Free energy of a mixed-spin Heisenberg cluster of five sites

Quantum spins a, c, d, e of size 1 and b of size 3/2 have H = ΣJ S·S′ = a·b + b·c + b·d + b·e + 2 (a·e + c·d + d·e). With ħ and Boltzmann's constant 1, bound F = −T ln Z at T = 2.

Bounds are rounded outwards (lower ones down, upper ones up), and the gaps between them come from the printed numbers.

There are 3⁴ × 4 = 324 states. With X = S(S + 1) = 2 and 15/4, the means mₙ of Hⁿ over them are m₁ = 0, m₂ = ΣJ²XX′/3 = (4×2×(15/4) + 3×4×2²)/3 = 26 and, with three triangles, abe, bcd and bde, m₃ = (2/3)ΣΠ(JX) − ΣJ³XX′/6 = (2/3)(3×30) − 126/6 = 39. Exact integer traces give the next ones as 33101/18, 258535/36, 4447615/24, 490840693/432.

Adding angular momenta, b·(a + c + d + e) ≥ −15/2, 2 e·(a + d) ≥ −6 and 2 c·d ≥ −4, so H ≥ −35/2. Parallel spins give the ceiling 12.

Z/324 is the mean over the spectrum of φ(x) = exp(−(1/2)x), whose derivatives alternate in sign. A Gauss, Radau or Lobatto rule replaces the spectrum by a few weighted nodes with the same first K moments. It fixes none, one or both of those two ends as nodes, and the others are the roots of an orthogonal polynomial. By Hermite's remainder it overestimates Z if it has a node at −35/2, and otherwise underestimates it.
K = 2: Radau gives (104/1329) φ(−35/2) + 0.9217 φ(52/35) ≈ 493.8 + 0.4, so F ≥ −23.968.
   Radau gives (72/85) φ(−13/6) + (13/85) φ(12) ≈ 2.503 + 0.0004, so F ≤ −13.396.
K = 3: Lobatto gives 0.02901 φ(−35/2) + 0.8580 φ(−91/92) + 0.1130 φ(12) ≈ 183.1 + 1.4 + 0.0003, so F ≥ −21.997.
   Gauss, from the roots of 2x² − 3x − 52, gives 0.57276 φ((3 − 5√17)/4) + 0.4272 φ((3 + 5√17)/4) ≈ 5.179 + 0.022, so F ≤ −14.859.
K = 4: Radau, from the roots of 143442x² − 563063x − 3212612, gives 0.010221 φ(−35/2) + 0.66702 φ(−3.1607) + 0.32276 φ(7.0860) ≈ 64.50 + 3.24 + 0.01, so F ≥ −19.994.
   Radau, from the roots of 1170x² + 4209x − 17498, gives 0.36081 φ(−6.0638) + 0.5751 φ(2.466) + 0.06413 φ(12) ≈ 7.482 + 0.168 + 0.0002, so F ≤ −15.630.
K = 5: Lobatto, from the roots of x² + 1.778x − 16.76, gives 0.0033733 φ(−35/2) + 0.44404 φ(−5.078) + 0.49623 φ(3.300) + 0.056354 φ(12) ≈ 21.29 + 5.62 + 0.10 + 0.0001, so F ≥ −18.154.
   Gauss, from the roots of x³ − 3.08672x² − 66.0986x + 41.2547, gives 0.248977 φ(−7.07696) + 0.6052 φ(0.6102) + 0.1458 φ(9.553) ≈ 8.568 + 0.446 + 0.001, so F ≤ −15.959.
K = 6: Radau, from the roots of x³ − 5.435x² − 56.88x + 93.84, gives 0.001426 φ(−35/2) + 0.3218 φ(−6.194) + 0.5603 φ(1.495) + 0.1165 φ(10.13) ≈ 9.00 + 7.12 + 0.27 + 0.0007, so F ≥ −17.155.
   Radau, from the roots of x³ + 4.2727x² − 39.624x − 68.809, gives 0.15234 φ(−8.1117) + 0.5226 φ(−1.569) + 0.2799 φ(5.408) + 0.04518 φ(12) ≈ 8.795 + 1.145 + 0.019 + 0.0001, so F ≤ −16.158.

Twenty traces took 0.03 s. Gaps are relative to −T ln 324 − F, which is 4.69 at the last row's midpoint, and some odd K are skipped.
K | F ≥ | F ≤ | gap
6 | −17.155 | −16.158 | 21%
7 | −16.488 | −16.211 | 5.9%
8 | −16.332 | −16.239 | 2.0%
9 | −16.264 | −16.245 | 0.41%
10 | −16.2526 | −16.2475 | 0.11%
12 | −16.24824 | −16.24802 | 0.0047%
14 | −16.2480530 | −16.2480463 | 0.00014%
15 | −16.24804744 | −16.24804678 | 1.4×10⁻⁵%
For the lower bound at K = 6, the bond-by-bond floor −22 gives −18.286, and the floor −10.78 from a certified diagonalization gives −16.384.

The susceptibility has χT = tr M²e^(−H/T)/Z, with M = ΣSᶻ. The same rules bound that trace, on the spectrum weighted by M², and it is divided by the opposite bound on Z. The mean of M² over all states is ΣX/3 = 47/12, that of M²H is (2/9)ΣJXX′ = 12, and higher powers of H give 7703/54, 117653/108, 8517757/648, 56438189/432. With K = 12:
T | F ≥ | F ≤ | χT ≥ | χT ≤
8 | −47.760 | −47.759 | 2.718 | 2.719
4 | −25.912 | −25.911 | 1.992 | 1.993
2 | −16.249 | −16.248 | 1.264 | 1.266
1 | −12.65 | −12.54 | 0.68 | 0.90
1/2 | −14.05 | −11.23 | 0.001 | no useful bound